Sturmian bounds for H₁₁¹⁰⁺ as a centred tetrahedron with a larger concentric octahedron

Nucleus 1 (charge 1) is at the origin; nuclei 2–5 (charge 1) are 1.6 from the origin along (1,1,1), (1,−1,−1), (−1,1,−1) and (−1,−1,1); nuclei 6–11 (charge 1) are 2.4 from the origin along ±x, ±y and ±z. They are held fixed. An electron in ℝ³, at distances r₁, …, r₁₁ from them, has H = −½Δ − 1/r₁ − … − 1/r₁₁ in atomic units. We enclose its ground energy E.

Bounds are rounded outwards (lower ones down, upper ones up), and the ratios Mv/v up for E's lower bound and down for its upper one. Gaps and percentages of −E come from the printed bounds.

The point group Td makes the sites within {2–5} and {6–11} equivalent. The table gives the distances Rᵢⱼ, the potential of the other charges Zⱼ, and ⟨H⟩ (rounded up) in each nucleus's own 1s orbital. Distances, overlaps and matrices are shown rounded, but used unrounded.
site | to 1 | to 2–5 | to 6–11 | Σ Zⱼ/Rᵢⱼ | 1s energy
1 | – | 1.6 (×4) | 2.4 (×6) | 5.00 | −5.16
2 | 1.6 | 2.61 (×3) | 1.97 (×3), 3.57 (×3) | 4.14 | −4.45
6 | 2.4 | 1.97 (×2), 3.57 (×2) | 3.39 (×4), 4.8 | 3.38 | −3.80
Site 1 gives E ≤ −5.16, and merging all 11 units of charge gives E ≥ −60.5.

In the inner product of −½Δ + k²/2, k/rᵢ = Σₙ Pᵢₙ/n, where Pᵢₙ projects on the n² Sturmians of shell n about site i (hydrogen orbitals, all with exponent k). So H ≥ −k²/2 exactly when K = Σ ZᵢPᵢₙ/n is at most k (Birman–Schwinger). Past shell N, replacing 1/n by 1/(N+1) raises K and gives a lower bound on E, while replacing it by 0 gives an upper bound. As Σₙ Pᵢₙ = 1, either leaves a finite matrix.

For N = 1, K ≤ 5.5 + ½Σ ZᵢPᵢ₁, and that sum's nonzero eigenvalues are those of Mᵢⱼ = S(Rᵢⱼ)Zⱼ, with the overlap S(R) = (1+kR)e^(−kR). For a positive v, the top one lies between the least and greatest (Mv)ᵢ/vᵢ (Collatz–Wielandt). At k = 6.1, S(1.6) = 0.00062 and the rest are under 0.0005. With v = 1 the greatest ratio is 1.003. So K ≤ 5.5 + 1.003/2 ≤ 6.1, and E ≥ −18.605.
For the upper bound, K ≥ Σ ZᵢPᵢ₁. At k = 1.75, S(1.6) = 0.231, S(1.97) = 0.141, S(2.4) = 0.078, S(2.61) = 0.058, S(3.39) = 0.018, S(3.57) = 0.014 and S(4.8) = 0.0021. Here are M, with its columns summed over equivalent sites, and a v:
M | 1 | 2–5 | 6–11 | v | Mv/v
1 | 1 | 0.924 | 0.468 | 3 | 1.772
2 | 0.231 | 1.173 | 0.466 | 2 | 1.752
6 | 0.078 | 0.311 | 1.075 | 1 | 1.930
So K reaches 1.752 ≥ 1.75, and E ≤ −1.53125.

More shells, with k tuned, give these bounds in interval arithmetic. Only functions invariant under Td are needed, as the ground state is positive.
N | functions | tail 11/(N+1) | lower | upper | gap/(−E) | time
1 | 3 | 11/2 | −18.1 | −1.5 | 307% | 60 ms
2 | 8 | 11/3 | −9.45 | −2.51 | 128% | 50 ms
3 | 16 | 11/4 | −6.51 | −3.46 | 56% | 50 ms
4 | 29 | 11/5 | −5.68 | −4.30 | 26% | 40 ms
6 | 72 | 11/7 | −5.44 | −5.26 | 3.3% | 50 ms
8 | 144 | 11/9 | −5.413 | −5.384 | 0.54% | 90 ms
12 | 403 | 11/13 | −5.4055 | −5.3974 | 0.15% | 0.3 s
16 | 866 | 11/17 | −5.4038 | −5.4005 | 0.061% | 1.6 s
20 | 1591 | 11/21 | −5.4033 | −5.4015 | 0.033% | 5.5 s
From N = 12 to 20 the gap falls like N^−2.9. The upper bound passes site 1's −5.16 by N = 6. An uncertified Ritz calculation in 473 Gaussians gives −5.4025.

A cut only misprices the weight beyond it. Here, uncertified, are the N = 20 trial state's weights ⟨Pᵢₙ⟩ in percent, the Gaussians' ⟨1/rᵢ⟩ = −∂E/∂Zᵢ, and the same derivative of the N = 2 lower bound.
site | n=1 | 2 | 3 | 4 | 5 | 6 | 7 | n>7 | ⟨1/rᵢ⟩ | at N=2
1 | 38.1 | 38.9 | 17.4 | 4.6 | 0.5 | 0.1 | 0.2 | 0.2 | 1.23 | 2.79
2 | 4.8 | 13.9 | 27.7 | 32.0 | 17.3 | 3.0 | 0.2 | 1.1 | 0.626 | 1.77
6 | 0.4 | 2.3 | 9.5 | 23.6 | 31.9 | 22.0 | 7.1 | 3.2 | 0.417 | 1.44
So ⟨−½Δ⟩ ≈ −5.403 + 1.23 + 4×0.626 + 6×0.417 ≈ 0.83. Cutting only some sites from 16 shells to 2 drops the lower bound from −5.404 to −7.426 for {6–11} (37% of −E), −5.942 for {2–5} (10%) and −5.416 for {1} (0.22%).

Changing the charge of {1}, at N = 16:
charge | E
0.25 | [−4.6201, −4.6175]
0.5 | [−4.8548, −4.8524]
0.75 | [−5.1140, −5.1115]
1 | [−5.4038, −5.4005]
1.25 | [−5.7312, −5.7259]
1.5 | [−6.1034, −6.0939]
E is concave in it, with slope −⟨1/r₁⟩. So the chords from 1 to 0.75 and 1.25 prove 1.1 ≤ ⟨1/r₁⟩ ≤ 1.33.